The order of the low levels of Be₃¹⁰⁺ (line, R = 0.8 bohr)

Two electrons move in the continuum around fixed nuclei: Be(1), Be(2) and Be(3) lie on a line in that order, with spacing R, where R = 0.8. In atomic units Ĥ = h₁ + h₂ + 1/r₁₂, with h = −∇²/2 − 4/r_Be(1) − 4/r_Be(2) − 4/r_Be(3). Energies omit the nuclear repulsion, 2·16/0.8 + 16/1.6 = 50. The point group is D∞h, of whose rotations about the z axis only multiples of 45° are used to sort the states. Levels are numbered 1¹Σg⁺, 2¹Σg⁺, … in each sector. How much of their order can be proved?

Bounds are rounded outwards (lower ones down, upper ones up). Gaps come from the printed numbers.

The states of h below −4.66 are counted by the eigenvalues above 1 of its Birman–Schwinger kernel. Expanding that in 1518 Sturmians, with a bound on the rest, shows that eigenvalue number 18 is at most 0.968, so there are only 17: 4×σg + 3×σu + 3×πu + πg + δg. Gaussian orbitals |i⟩ approximate those, and 3×σg + πg + 2×σu + δg + 2×πu more allow for correlation. Bounds on their residuals prove h ≥ Σ eᵢ|i⟩⟨i| − 4.66(1 − P), where P projects on all 30. These are the main ones used below, with their radius about the centre of charge, their mean inverse distance from each kind of centre (which shows where they sit) and their e:

orbital | √⟨r²⟩ | ⟨1/r_Be(1)⟩ | ⟨1/r_Be(2)⟩ | e
1σg | 0.503 | 1.49 | 3.55 | −18.443
1σu | 0.831 | 2.37 | 1.37 | −15.585
2σg | 0.825 | 2.26 | 2.13 | −13.848
1πu | 0.854 | 1.05 | 1.50 | −9.567
3σg | 1.1 | 0.94 | 1.27 | −7.739
1πg | 1.1 | 1.06 | 1.03 | −7.303
2σu | 1.2 | 1.20 | 1.29 | −6.958
3σu | 1.4 | 1.12 | 0.90 | −6.075

Without repulsion a configuration has its bare energy, the sum of its e. A state with an electron outside P is only known to lie above −18.443 − 4.66 = −23.103, a ceiling on every bound from these orbitals. Bazley's projection restores part of the repulsion: by Cauchy–Schwarz, 1/r₁₂ is at least the operator that is (Q r₁₂ Q)⁻¹ on a set Q of configurations and 0 elsewhere, so that replacement lowers every level. Here Q holds all 900 products, and the true Ĥ in the same space gives upper bounds (10 s). Each gap is relative to the level's distance below the one-electron ion at −18.437.

level | leading configuration (uncertified) | its bare energy | lower | upper | gap
1¹Σg⁺ | (1σg)² 97% | −18.443 − 18.443 = −36.886 | −34.997 | −34.869 | 0.78%
1³Σu⁺ | 1σg 1σu over 99% | −18.443 − 15.585 = −34.028 | −32.971 | −32.949 | 0.15%
1¹Σu⁺ | 1σg 1σu 98% | −18.443 − 15.585 = −34.028 | −32.457 | −32.378 | 0.57%
1³Σg⁺ | 1σg 2σg over 99% | −18.443 − 13.848 = −32.291 | −31.114 | −31.081 | 0.26%
2¹Σg⁺ | 1σg 2σg 72% | −18.443 − 13.848 = −32.291 | −30.744 | −30.611 | 1.1%
3¹Σg⁺ | (1σu)² 72% | −15.585 − 15.585 = −31.170 | −29.526 | −29.360 | 1.5%
2³Σu⁺ | 1σu 2σg over 99% | −15.585 − 13.848 = −29.433 | −28.574 | −28.548 | 0.26%
2¹Σu⁺ | 1σu 2σg 97% | −15.585 − 13.848 = −29.433 | −27.405 | −27.179 | 2.6%
1³Πu | 1σg 1πu 99% | −18.443 − 9.567 = −28.010 | −26.851 | −26.824 | 0.32%
1¹Πu | 1σg 1πu 98% | −18.443 − 9.567 = −28.010 | −26.665 | −26.596 | 0.85%
4¹Σg⁺ | (2σg)² 92% | −13.848 − 13.848 = −27.696 | −26.186 | −26.029 | 2.1%
2³Σg⁺ | 1σg 3σg 99% | −18.443 − 7.739 = −26.182 | −25.239 | −25.211 | 0.41%
5¹Σg⁺ | 1σg 3σg 95% | −18.443 − 7.739 = −26.182 | −25.145 | −25.064 | 1.2%
1¹Πg | 1σg 1πg 90% | −18.443 − 7.303 = −25.746 | −24.822 | −24.778 | 0.69%
1³Πg | 1σg 1πg 97% | −18.443 − 7.303 = −25.746 | −24.818 | −24.775 | 0.68%
3³Σu⁺ | 1σg 2σu 93% | −18.443 − 6.958 = −25.401 | −24.444 | −24.401 | 0.72%
3¹Σu⁺ | 1σg 2σu 84% | −18.443 − 6.958 = −25.401 | −24.328 | −24.233 | 1.6%
2³Πg | 1σu 1πu 97% | −15.585 − 9.567 = −25.152 | −24.143 | −24.119 | 0.42%
2¹Πg | 1σu 1πu 89% | −15.585 − 9.567 = −25.152 | −24.053 | −23.986 | 1.2%
4³Σu⁺ | 1σg 3σu 93% | −18.443 − 6.075 = −24.518 | −23.655 | −23.607 | 0.93%

The same calculation puts every other level at −23.603 or above, so exactly 8·1 + 3·2 + 6·3 + 3·6 = 50 states lie lower, counting each level's spin and spatial degeneracy. The proved order is 1¹Σg⁺ < 1³Σu⁺ < 1¹Σu⁺ < 1³Σg⁺ < 2¹Σg⁺ < 3¹Σg⁺ < 2³Σu⁺ < 2¹Σu⁺ < 1³Πu < 1¹Πu < 4¹Σg⁺ < 2³Σg⁺ < 5¹Σg⁺ < {1¹Πg, 1³Πg} < 3³Σu⁺ < 3¹Σu⁺ < 2³Πg < 2¹Πg < 4³Σu⁺, with overlapping enclosures in braces.

Separate Temple–Lehmann bounds with correlated Gaussians narrow 1¹Σg⁺ to [−34.8759296, −34.8758756], 1³Σu⁺ to [−32.9502907, −32.9502453] and 1¹Σu⁺ to [−32.3831001, −32.3830590].

Where one configuration makes up at least half of both a triplet and a singlet of the same symmetry, the best of these enclosures test Hund's rule. The means are those of the pure configuration in each spin:

configuration | levels | ⟨r₁₂⟩ | ⟨1/r₁₂⟩ | singlet − triplet | lower level
1σg 1σu | 1³Σu⁺, 1¹Σu⁺ | 1.05, 0.740 | 1.09, 1.74 | [0.5671452, 0.5672317] | triplet
1σg 2σg | 1³Σg⁺, 2¹Σg⁺ | 0.923, 0.828 | 1.21, 1.97 | [0.337, 0.503] | triplet
1σu 2σg | 2³Σu⁺, 2¹Σu⁺ | 1.40, 0.635 | 0.864, 2.31 | [1.143, 1.395] | triplet
1σg 1πu | 1³Πu, 1¹Πu | 0.968, 0.865 | 1.21, 1.50 | [0.159, 0.255] | triplet
1σg 3σg | 2³Σg⁺, 5¹Σg⁺ | 1.17, 1.15 | 0.987, 1.14 | [0.066, 0.175] | triplet
1σg 1πg | 1³Πg, 1¹Πg | 1.17, 1.16 | 0.999, 1.07 | [−0.047, 0.040] | undecided
1σg 2σu | 3³Σu⁺, 3¹Σu⁺ | 1.19, 1.17 | 1.07, 1.32 | [0.073, 0.211] | triplet
1σu 1πu | 2³Πg, 2¹Πg | 1.12, 1.11 | 1.03, 1.13 | [0.066, 0.157] | triplet